Temple and Schur bounds for Cu₄Ni₂ as an offset stack of two triangles

Sites 1, 6 are Ni²⁺ (s = 1); sites 2, 3, 4, 5 are Cu²⁺ (s = 1/2). H = Σ J Sᵢ·Sⱼ over 9 bonds (model values, cm⁻¹):
J = 60 on 1–2, 1–3, 4–6, 5–6
J = 24 on 4–5
J = 20 on 2–3
J = −20 on 3–4
J = −10 on 2–4, 3–5
Bound E(S), the lowest energy of total spin S, and find the ground state's spin.

Bounds are rounded outwards (lower ones down, upper ones up), and the squared elements w and the terms of Schur's sum are rounded up. Errors and differences come from the printed numbers.

With S(…) summing spins, H is H₀ = 20 S₂·S₃ + 60 S₁·S(2,3) + 24 S₄·S₅ + 60 S(4,5)·S₆ plus V = −10 S₂·S₄ − 20 S₃·S₄ − 10 S₃·S₅. If S(2,3), S(1,2,3), S(4,5) and S(4,5,6) have spins a, b, c and d, H₀ has Kambe's levels ε = −20 a(a+1) + 30 b(b+1) − 18 c(c+1) + 30 d(d+1) − 153. Piece by piece,
  −10 S₂·S₄ ≥ −10×(1/2)×(1/2) = −2.5
  −20 S₃·S₄ ≥ −20×(1/2)×(1/2) = −5
  −10 S₃·S₅ ≥ −10×(1/2)×(1/2) = −2.5
So V ≥ −2.5 − 5 − 2.5 = −10.

By Weyl, a sector's nth level is at least its nth ε − 10; ρ is this bound for n = 2. Its first Kambe state has ⟨H⟩ = η ≥ E, where each bond of V adds J × projection factors × the dot product of the groups it joins. V's squared elements w to other states follow from 6j symbols, and only nonzero ones are listed. Temple gives E ≥ η − Σw/(ρ − η) if η < ρ. The Schur complement gives E ≥ L if L < ρ and Σ w/(ε − 10 − L) ≤ η − L.

S = 0, 6 multiplets: (a, b, c, d) = (1, 0, 1, 0) at ε = −229, (1, 1, 1, 1) at −109, (1, 1, 0, 1) at −73, (0, 1, 1, 1) at −69, …
  η = −229 + 0 + 0 + 0 = −229, and ρ = −119.
  To (1, 1, 1, 1) at −109: w = (−10 − 20 − 10)²×1/12 < 133.34
  To (1, 1, 0, 1) at −73: w = (−10 − 20 + 10)²×1/24 < 16.667
  To (0, 1, 1, 1) at −69: w = (−10 + 20 + 10)²×1/24 < 16.667
  Temple: E ≥ −229 − 166.674/110 ≥ −230.52.
  Schur: L = −230.42 works, as 133.34/111.42 + 16.667/147.42 + 16.667/151.42 ≤ 1.1968 + 0.1131 + 0.1101 = 1.42 ≤ 1.42.

S = 1, 13 multiplets: (a, b, c, d) = (1, 0, 1, 1) at ε = −169, (1, 1, 1, 0) at −169, (1, 0, 0, 1) at −133, (0, 1, 1, 0) at −129, …
  η = −169 + 0 + 0 + 0 = −169. The lowest ε is degenerate, so Weyl's E ≥ −179 stands.

Diagonalization certifies −230.23433 ≤ E(0) ≤ −230.23432. Errors from that upper end, relative to η − E ≈ −229 + 230.23432 = 1.23432, with Schur and Ritz keeping the lowest Kambe states exactly:
  Weyl: ≥ −239 (710%)
  Temple: ≥ −230.52 (23%)
  1 state: ≥ −230.42 (15%), ≤ −229 (100%)
  2 states: ≥ −230.247 (1.0%), ≤ −230.05 (15%)
  3 states: ≥ −230.2404 (0.49%), ≤ −230.146 (7.2%)
  5 states: ≥ −230.23436 (<0.01%), ≤ −230.23397 (0.028%)
Second-order perturbation theory, −229 − 133.34/120 − 16.667/156 − 16.667/160 ≈ −230.322, is too low by 7.1% of η − E.

For other spins Weyl gives E(2) ≥ −119 from (1, 1, 1, 1), E(3) ≥ 1 from (1, 1, 1, 2), E(4) ≥ 121 from (1, 2, 1, 2). So S = 0 is lowest, by between −179 + 230.23432 = 51.23432 and −169 + 230.23433 = 61.23433 cm⁻¹.